The transverse-field Ising model on a 6-site fragment of the body-centred cubic lattice, at Γ = 4

With Pauli matrices on 6 sites, H = C − Γ Σ Xᵢ and C = Σ J ZᵢZⱼ over 8 bonds:
J = 1 on 1–3, 1–4, 1–5, 2–4, 2–5, 3–6, 4–6, 5–6
Bound the lowest energy E₀.

Bounds are rounded outwards (lower ones down, upper ones up), and the values g(b) are rounded down before they are summed. Errors come from the printed bounds.

C is least, −8, in 2 configurations, such as {3,4,5} down. So −8 − 6×4 = −32 ≤ E₀ ≤ −24, the energy with every X = 1. Give each site half of its bonds' energy, of size at most ½Σ|J|. Xᵢ anticommutes with that, so E₀ ≥ −2×√(4² + 1²) − 4×√(4² + 1.5²) ≥ −25.335.

No off-diagonal element is positive, so E₀ ≥ min Hψ/ψ over configurations, for any ψ > 0 (Barta). Take ψ = r^(C/2) with r = 0.885. If flipping site i raises C by 2bᵢ, then Hψ/ψ = Σ g(bᵢ) with g(b) = −b/2 − 4×0.885ᵇ, which is at least −4.273 at b = 3, −4.133 at 2, −4.04 at 1, −4 at 0, −4.02 at −1, −4.108 at −2, −4.271 at −3. The worst configuration at each value of C:
C | configurations | down spins of the worst | Hψ/ψ
−8 | 2 | {3,4,5} | 4g(3) + 2g(2) ≥ −25.358
−4 | 4 | {4,5} | 2g(3) + g(2) + 2g(1) + g(−2) ≥ −24.867
−2 | 16 | {1,2} | g(3) + g(2) + 2g(1) + g(0) + g(−3) ≥ −24.757
0 | 20 | {2,4,5} | 4g(1) + 2g(−2) ≥ −24.376
2 | 16 | {1} | g(3) + g(0) + 2g(−1) + g(−2) + g(−3) ≥ −24.692
4 | 4 | {2} | g(2) + 2g(−1) + g(−2) + 2g(−3) ≥ −24.823
8 | 2 | {} | 2g(−2) + 4g(−3) ≥ −25.3
So Barta's bound is E₀ ≥ −25.358.

The eigenvector certifies −24.53046 ≤ E₀ ≤ −24.53045. It has mean X ≈ 0.98, and weight ≈ 0.090 on the 2 minima of C. Optimized Barta and Rayleigh bounds, with sizes counted after symmetry, and errors from that upper end relative to the 0.53045 that it gains below −24:
  log ψ ∝ C (1 parameter): −25.337 (152%) and −24.5220 (1.6%)
  a weight per bond (2 parameters): −25.314 (148%) and −24.5220 (1.6%)
  + ZᵢZⱼ at distance 2 (4 parameters): −24.595 (12%) and −24.53037 (0.015%)
  + all ZᵢZⱼ (5 parameters): −24.554 (4.4%) and −24.53043 (<0.01%)
  + any function of each bᵢ (6 parameters): −24.5389 (1.6%) and −24.53045 (<0.01%)
Minimizing ⟨H⟩ subject only to ⟨O†O⟩ ≥ 0 needs no enumeration. It gives −24.5398 (1.8%; 17 moments) with O spanned by 1 and single Paulis, −24.5398 (1.8%; 25 moments) with bond ZZ too and −24.53048 (<0.01%; 80 moments) with all bond strings.

The two simple lower bounds at other fields, each retuned:
Γ | anticommutation ≥ | r | Barta ≥ | E₀ ≤
0.25 | −8.15 | 0.43 | −8.18 | −8.07
1 | −10.04 | 0.666 | −10.07 | −9.21
3 | −19.75 | 0.851 | −19.76 | −18.74
10 | −60.55 | 0.9514 | −60.56 | −60.20